A sum of squares for eight Majorana fermions with eight couplings

The γᵢ are Hermitian, with γᵢγⱼ + γⱼγᵢ = 2δᵢⱼ, and act on 16 states, of both fermion parities. A string is a Hermitian product such as iγ₁γ₂, and squares to 1. Enclose the lowest eigenvalue E₀ of
  (a) H = iγ₂γ₈ − iγ₅γ₇ − γ₁γ₂γ₃γ₆ − γ₁γ₂γ₅γ₇ − γ₁γ₂γ₆γ₇ − γ₁γ₃γ₄γ₇ − γ₁γ₄γ₅γ₈ − γ₂γ₃γ₄γ₇
  (b) H = −3iγ₂γ₈ + 2iγ₅γ₇ − 4γ₁γ₂γ₃γ₆ + 4γ₁γ₂γ₅γ₇ + 3γ₁γ₂γ₆γ₇ − γ₁γ₃γ₄γ₇ − 3γ₁γ₄γ₅γ₈ − 2γ₂γ₃γ₄γ₇

Bounds are rounded outwards (lower ones down, upper ones up). Unless stated otherwise, percentages come from the rounded numbers as printed.

(a) Giving each term its own lowest eigenvalue, E₀ ≥ −8. The aim is to write the energy as a constant plus squares A†A, whose means cannot be negative. Take
  A₁ = 6 + 2iγ₂γ₈ − 4γ₁γ₂γ₃γ₆ − 2γ₁γ₂γ₆γ₇ − 2γ₁γ₄γ₅γ₈ + γ₃γ₅γ₇γ₈
    A₁² = 65 + 24iγ₂γ₈ − 48γ₁γ₂γ₃γ₆ − 24γ₁γ₂γ₆γ₇ − 24γ₁γ₄γ₅γ₈ + 12γ₃γ₅γ₇γ₈ + 4γ₁γ₃γ₄γ₇
  A₂ = 5γ₂γ₃γ₄γ₇ − 2iγ₃γ₄γ₇γ₈ − 4γ₁γ₃γ₄γ₅ − 2γ₁γ₃γ₄γ₆
    A₂†A₂ = 49 + 20iγ₂γ₈ − 40γ₁γ₂γ₅γ₇ − 20γ₁γ₂γ₆γ₇
  A₃ = 4 − 2iγ₅γ₇ − 2γ₁γ₃γ₄γ₇ − γ₁γ₄γ₅γ₈ − 2γ₂γ₃γ₄γ₇
    A₃² = 29 − 16iγ₅γ₇ − 16γ₁γ₃γ₄γ₇ − 8γ₁γ₄γ₅γ₈ − 16γ₂γ₃γ₄γ₇ − 4γ₃γ₅γ₇γ₈
Let W = 5A₁² + 6A₂†A₂ + 15A₃², and compare it with the energy term by term:
operator | coefficient in W | in 240H
iγ₂γ₈ | 5·24 + 6·20 = 240 | 240
iγ₅γ₇ | 15·(−16) = −240 | −240
γ₁γ₂γ₃γ₆ | 5·(−48) = −240 | −240
γ₁γ₂γ₅γ₇ | 6·(−40) = −240 | −240
γ₁γ₂γ₆γ₇ | 5·(−24) + 6·(−20) = −240 | −240
γ₁γ₃γ₄γ₇ | 5·4 + 15·(−16) = −220 | −240
γ₁γ₄γ₅γ₈ | 5·(−24) + 15·(−8) = −240 | −240
γ₂γ₃γ₄γ₇ | 15·(−16) = −240 | −240
γ₃γ₅γ₇γ₈ | 5·12 + 15·(−4) = 0 | 0
1 | 5·65 + 6·49 + 15·29 = 1054 | 0
So 240H = W − 1054 − 20γ₁γ₃γ₄γ₇. As ⟨W⟩ ≥ 0 and no string's mean exceeds 1 in size, E₀ ≥ (−1054 − 20)/240 = −4.475.

For an upper bound, start from the uniform mixture with γ₁γ₂γ₃γ₆ = γ₂γ₃γ₄γ₇ = γ₁γ₂γ₅γ₇ = 1. With c = cos θ and s = sin θ, U = exp(iθG/2) has U†PU = cP + i·sPG if P anticommutes with G. Apply U in turn for
  G = iγ₁γ₂, c₁ = 21/29, s₁ = −20/29
  G = γ₂γ₃γ₄γ₅, c₂ = 21/29, s₂ = 20/29
  G = iγ₂γ₃γ₄γ₅γ₆γ₈, c₃ = 15/17, s₃ = −8/17
  G = iγ₅γ₆, c₄ = 12/13, s₄ = 5/13
Only products of the fixed strings have nonzero means in the starting state, so ⟨iγ₂γ₈⟩ = 0, ⟨iγ₅γ₇⟩ = c₁s₂c₃c₄ = 75600/185861, ⟨γ₁γ₂γ₃γ₆⟩ = c₃c₄ = 180/221, ⟨γ₁γ₂γ₅γ₇⟩ = c₄ = 12/13, ⟨γ₁γ₂γ₆γ₇⟩ = s₄ = 5/13, ⟨γ₁γ₃γ₄γ₇⟩ = −s₁ = 20/29, ⟨γ₁γ₄γ₅γ₈⟩ = −s₃c₄ = 96/221, ⟨γ₂γ₃γ₄γ₇⟩ = c₁c₂c₃ = 6615/14297. This gives ⟨H⟩ = −75600/185861 − 180/221 − 12/13 − 5/13 − 20/29 − 96/221 − 6615/14297 ≤ −4.1156.

Hence −4.475 ≤ E₀ ≤ −4.1156, a gap of 8.7% of the trial energy's depth below the spectrum's mean (at 0). Numerically (uncertified) E₀ ≈ −4.4073, so the upper bound has 81% of the slack. Of the unrounded lower bound's slack in the ground state, in shares rounded to add up, the squares in turn hold 13%, 10%, 34%, and the leftover terms 43%.

(b) Term by term, E₀ ≥ −22. Take
  A₁ = 3 + γ₁γ₃γ₄γ₇ − 10γ₁γ₄γ₅γ₈ − 4iγ₁γ₂γ₄γ₅ + 8γ₂γ₃γ₄γ₅γ₆γ₈ − 4γ₂γ₄γ₅γ₆γ₇γ₈
    A₁†A₁ = 206 + 6γ₁γ₃γ₄γ₇ − 60γ₁γ₄γ₅γ₈ + 20γ₃γ₅γ₇γ₈ − 80iγ₂γ₈ − 160γ₁γ₂γ₃γ₆ + 80γ₁γ₂γ₆γ₇
  A₂ = 6 + 4iγ₅γ₇ − 2γ₁γ₃γ₄γ₇ − 3γ₁γ₄γ₅γ₈ − 4γ₂γ₃γ₄γ₇
    A₂² = 81 + 48iγ₅γ₇ − 24γ₁γ₃γ₄γ₇ − 36γ₁γ₄γ₅γ₈ − 48γ₂γ₃γ₄γ₇ − 12γ₃γ₅γ₇γ₈
  A₃ = 4 − iγ₂γ₈ + 4γ₁γ₂γ₅γ₇ + γ₅γ₆
    A₃†A₃ = 34 − 8iγ₂γ₈ + 32γ₁γ₂γ₅γ₇ + 8γ₁γ₂γ₆γ₇
Let W = 3A₁†A₁ + 5A₂² + 15A₃†A₃:
operator | in W | in 120H
iγ₂γ₈ | 3·(−80) + 15·(−8) = −360 | −360
iγ₅γ₇ | 5·48 = 240 | 240
γ₁γ₂γ₃γ₆ | 3·(−160) = −480 | −480
γ₁γ₂γ₅γ₇ | 15·32 = 480 | 480
γ₁γ₂γ₆γ₇ | 3·80 + 15·8 = 360 | 360
γ₁γ₃γ₄γ₇ | 3·6 + 5·(−24) = −102 | −120
γ₁γ₄γ₅γ₈ | 3·(−60) + 5·(−36) = −360 | −360
γ₂γ₃γ₄γ₇ | 5·(−48) = −240 | −240
γ₃γ₅γ₇γ₈ | 3·20 + 5·(−12) = 0 | 0
1 | 3·206 + 5·81 + 15·34 = 1533 | 0
So 120H = W − 1533 − 18γ₁γ₃γ₄γ₇. Thus E₀ ≥ (−1533 − 18)/120 = −12.925.

For an upper bound, start from the uniform mixture with γ₁γ₂γ₃γ₆ = γ₂γ₃γ₄γ₇ = 1, γ₁γ₂γ₅γ₇ = −1. Apply U in turn for
  G = γ₂γ₃γ₄γ₅, c₁ = 21/29, s₁ = −20/29
  G = iγ₂γ₃γ₄γ₅γ₆γ₈, c₂ = 12/13, s₂ = −5/13
  G = iγ₅γ₆, c₃ = 24/25, s₃ = 7/25
  G = γ₁γ₅γ₇γ₈, c₄ = 24/25, s₄ = 7/25
Then ⟨iγ₂γ₈⟩ = c₃s₄ = 168/625, ⟨iγ₅γ₇⟩ = s₁c₂c₃ = −1152/1885, ⟨γ₁γ₂γ₃γ₆⟩ = c₂c₃c₄ = 6912/8125, ⟨γ₁γ₂γ₅γ₇⟩ = −c₃c₄ = −576/625, ⟨γ₁γ₂γ₆γ₇⟩ = −s₃ = −7/25, ⟨γ₁γ₃γ₄γ₇⟩ = 0, ⟨γ₁γ₄γ₅γ₈⟩ = −s₂c₃c₄ = 576/1625, ⟨γ₂γ₃γ₄γ₇⟩ = c₁c₂c₄ = 6048/9425. This gives ⟨H⟩ = −3·(168/625) + 2·(−1152/1885) − 4·(6912/8125) + 4·(−576/625) + 3·(−7/25) − 3·(576/1625) − 2·(6048/9425) ≤ −12.3046.

Hence −12.925 ≤ E₀ ≤ −12.3046, a gap of 5.0% of the trial energy's depth below the spectrum's mean (at 0). Numerically E₀ ≈ −12.6441, so the upper bound has 55% of the slack. The squares hold 17%, 34%, 16%, and the leftover terms 33%.